Bounds on the charge dispersion of a superconducting island with Josephson energy 30 cos φ + 4 cos 4φ + 25 cos 6φ

A superconducting island has H = 4(n − g)² + V in units of its charging energy e²/2C, with V = 30 cos φ + 4 cos 4φ + 25 cos 6φ. The phase φ has period 2π, and n = −i d/dφ counts Cooper pairs, with no cut-off. The offset charge is g. Bound the charge dispersion, Δ, which is the ground energy at g = ½ minus that at g = 0.

Bounds, including derived ones, are rounded outwards (lower ones down, upper ones up). The relative width of Δ's interval comes from the printed numbers.

Gauging g away makes ψ periodic at g = 0 and antiperiodic at g = ½. Let E₀ be the lowest periodic level, and E₊ and E₋ the lowest even and odd antiperiodic ones, so that Δ = min(E₊, E₋) − E₀. In z = cos φ, V = 800z⁶ − 1168z⁴ + 418z² + 30z − 21. Each of these states has the sign of a known function G, so μₜ = ∫zᵗ Gψ dφ are moments of a positive measure (Handy and Bessis). Write (H − E)Gh = GR, with primes for d/dz. Then ∫GRψ = 0 for h = zᵗ is their recursion, and their Hankel minors are nonnegative.
For E₀, with G = 1 and μ₀ = 1:
  R = (4z² − 4)h″ + 4zh′ + (800z⁶ − 1168z⁴ + 418z² + 30z − 21 − E)h
  800μₜ₊₆ − 1168μₜ₊₄ + 418μₜ₊₂ + 30μₜ₊₁ + [(4t² − 21) − E]μₜ − 4t(t − 1)μₜ₋₂ = 0
  μ₆ = (21 + E − 30μ₁ − 418μ₂ + 1168μ₄)/800
  μ₇ = (17μ₁ + Eμ₁ − 30μ₂ − 418μ₃ + 1168μ₅)/800
  μ₈ = (1933 + 73E − 2190μ₁ − 30264μ₂ + 50Eμ₂ − 1500μ₃ + 64364μ₄)/40000
  μ₄μ₆ − μ₅² = (21μ₄ + Eμ₄ − 30μ₁μ₄ − 418μ₂μ₄ + 1168μ₄² − 800μ₅²)/800 ≥ 0
For E₊, with G = cos(φ/2) and μ₀ = 1:
  R = (4z² − 4)h″ + (8z − 4)h′ + (800z⁶ − 1168z⁴ + 418z² + 30z − 20 − E)h
  800μₜ₊₆ − 1168μₜ₊₄ + 418μₜ₊₂ + 30μₜ₊₁ + [4(t² + t − 5) − E]μₜ − 4tμₜ₋₁ − 4t(t − 1)μₜ₋₂ = 0
  μ₆ = (20 + E − 30μ₁ − 418μ₂ + 1168μ₄)/800
  μ₇ = (4 + 12μ₁ + Eμ₁ − 30μ₂ − 418μ₃ + 1168μ₅)/800
  μ₈ = (1860 + 73E − 1790μ₁ − 30714μ₂ + 50Eμ₂ − 1500μ₃ + 64364μ₄)/40000
  μ₄μ₆ − μ₅² = (20μ₄ + Eμ₄ − 30μ₁μ₄ − 418μ₂μ₄ + 1168μ₄² − 800μ₅²)/800 ≥ 0
For E₋, with G = sin(φ/2) and μ₀ = 1:
  R = (4z² − 4)h″ + (8z + 4)h′ + (800z⁶ − 1168z⁴ + 418z² + 30z − 20 − E)h
  800μₜ₊₆ − 1168μₜ₊₄ + 418μₜ₊₂ + 30μₜ₊₁ + [4(t² + t − 5) − E]μₜ + 4tμₜ₋₁ − 4t(t − 1)μₜ₋₂ = 0
  μ₆ = (20 + E − 30μ₁ − 418μ₂ + 1168μ₄)/800
  μ₇ = (−4 + 12μ₁ + Eμ₁ − 30μ₂ − 418μ₃ + 1168μ₅)/800
  μ₈ = (1860 + 73E − 2590μ₁ − 30714μ₂ + 50Eμ₂ − 1500μ₃ + 64364μ₄)/40000
  μ₄μ₆ − μ₅² = (20μ₄ + Eμ₄ − 30μ₁μ₄ − 418μ₂μ₄ + 1168μ₄² − 800μ₅²)/800 ≥ 0

An h with R > 0 contradicts this, and so excludes E. For G = 1 and E = −20,
  h = z⁸ − 30z⁷ + 40z⁵ + 4z⁴ − 4z³ − 3z² + 4z + 1
  h′ = 8z⁷ − 210z⁶ + 200z⁴ + 16z³ − 12z² − 6z + 4
  h″ = 56z⁶ − 1260z⁵ + 800z³ + 48z² − 24z − 6
  R = 800z¹⁴ − 24000z¹³ − 1168z¹² + 67040z¹¹ + 3618z¹⁰ − 62430z⁹ − 7717z⁸ + 18742z⁷ + 6952z⁶ + 2776z⁵ − 2290z⁴ − 1758z³ + 301z² + 138z + 23
R is positive for −1 < z < 1, with minimum 1.3 at z ≈ −0.983. Here h changes sign at z ≈ −0.221. Kept only where h < 0, so that hR < 0, the test function is a trial state of energy below E, so E₀ < −20.
For G = sin(φ/2) and E = −29,
  h = −z⁸ − 40z⁶ + 70z⁴ + 25z³ + 3.3z + 5.8
  h′ = −8z⁷ − 240z⁵ + 280z³ + 75z² + 3.3
  h″ = −56z⁶ − 1200z⁴ + 840z² + 150z
  R = −800z¹⁴ − 30832z¹² + 102302z¹⁰ + 19970z⁹ − 98777z⁸ − 27792z⁷ + 27044z⁶ + 7735.6z⁵ + 5005.6z⁴ + 3924.4z³ − 536.6z² − 369.9z + 65.4
R is positive for −1 < z < 1, with minimum 1.5 at z ≈ −0.870. As h > 0 too, the local energy E + R/h exceeds E, and E₋ > −29 (Barta).
The table has the best bounds found as more moments are used, each with an exactly checked h. Diagonalization guides the search for E.

moments up to | E₀ | E₊ | E₋ | Δ | seconds
z⁶ | [−53.2, 59.5] | [−52.1, 60.2] | [−52.0, 60.1] | ≤ 114 | 0.1
z⁸ | [−49.2, 7.9] | [−37.5, 17.7] | [−49.2, 5.0] | ≤ 54.2 | 0.2
z¹⁰ | [−41.4, 4.8] | [−25.9, 16.2] | [−37.6, 1.1] | ≤ 42.5 | 0.2
z¹² | [−29.2, −5.5] | [−23.6, 13.9] | [−28.5, −20.4] | ≤ 8.8 | 0.2
z¹⁶ | [−26.7, −23.2] | [−15.5, −13.4] | [−26.2, −23.7] | ≤ 3 | 0.2
z²⁰ | [−25.08, −24.92] | [−14.39, −14.16] | [−25.08, −24.92] | ≤ 0.16 | 0.4
z²⁴ | [−25.0015, −24.9937] | [−14.281, −14.260] | [−24.9993, −24.9960] | ≤ 0.0055 | 0.5
z²⁸ | [−24.99797, −24.99727] | [−14.27171, −14.27142] | [−24.99781, −24.99737] | ≤ 0.0006 | 0.8
z³² | [−24.997627, −24.997615] | [−14.271558, −14.271540] | [−24.9975987, −24.9975889] | [0.0000163, 0.0000381] | 1
z⁴⁰ | [−24.997620705, −24.997620691] | [−14.2715488604, −14.2715488557] | [−24.9975937876, −24.9975937798] | [0.0000269034, 0.0000269252] | 3

The last interval for Δ has a width of 8.1×10⁻⁴ times its midpoint. At g = ½ the ground state is odd about φ = 0 in this gauge, and the first excitation energy lies in [10.7260449194, 10.7260449319].

The same method gives Δ as the capacitance is scaled, with V and the unit of energy kept. The factors 2 and 3 were not tried, as diagonalization gives too small a Δ there.

factor | Δ
0.5 | [0.0034581, 0.0034597]
1 | [0.0000269034, 0.0000269252]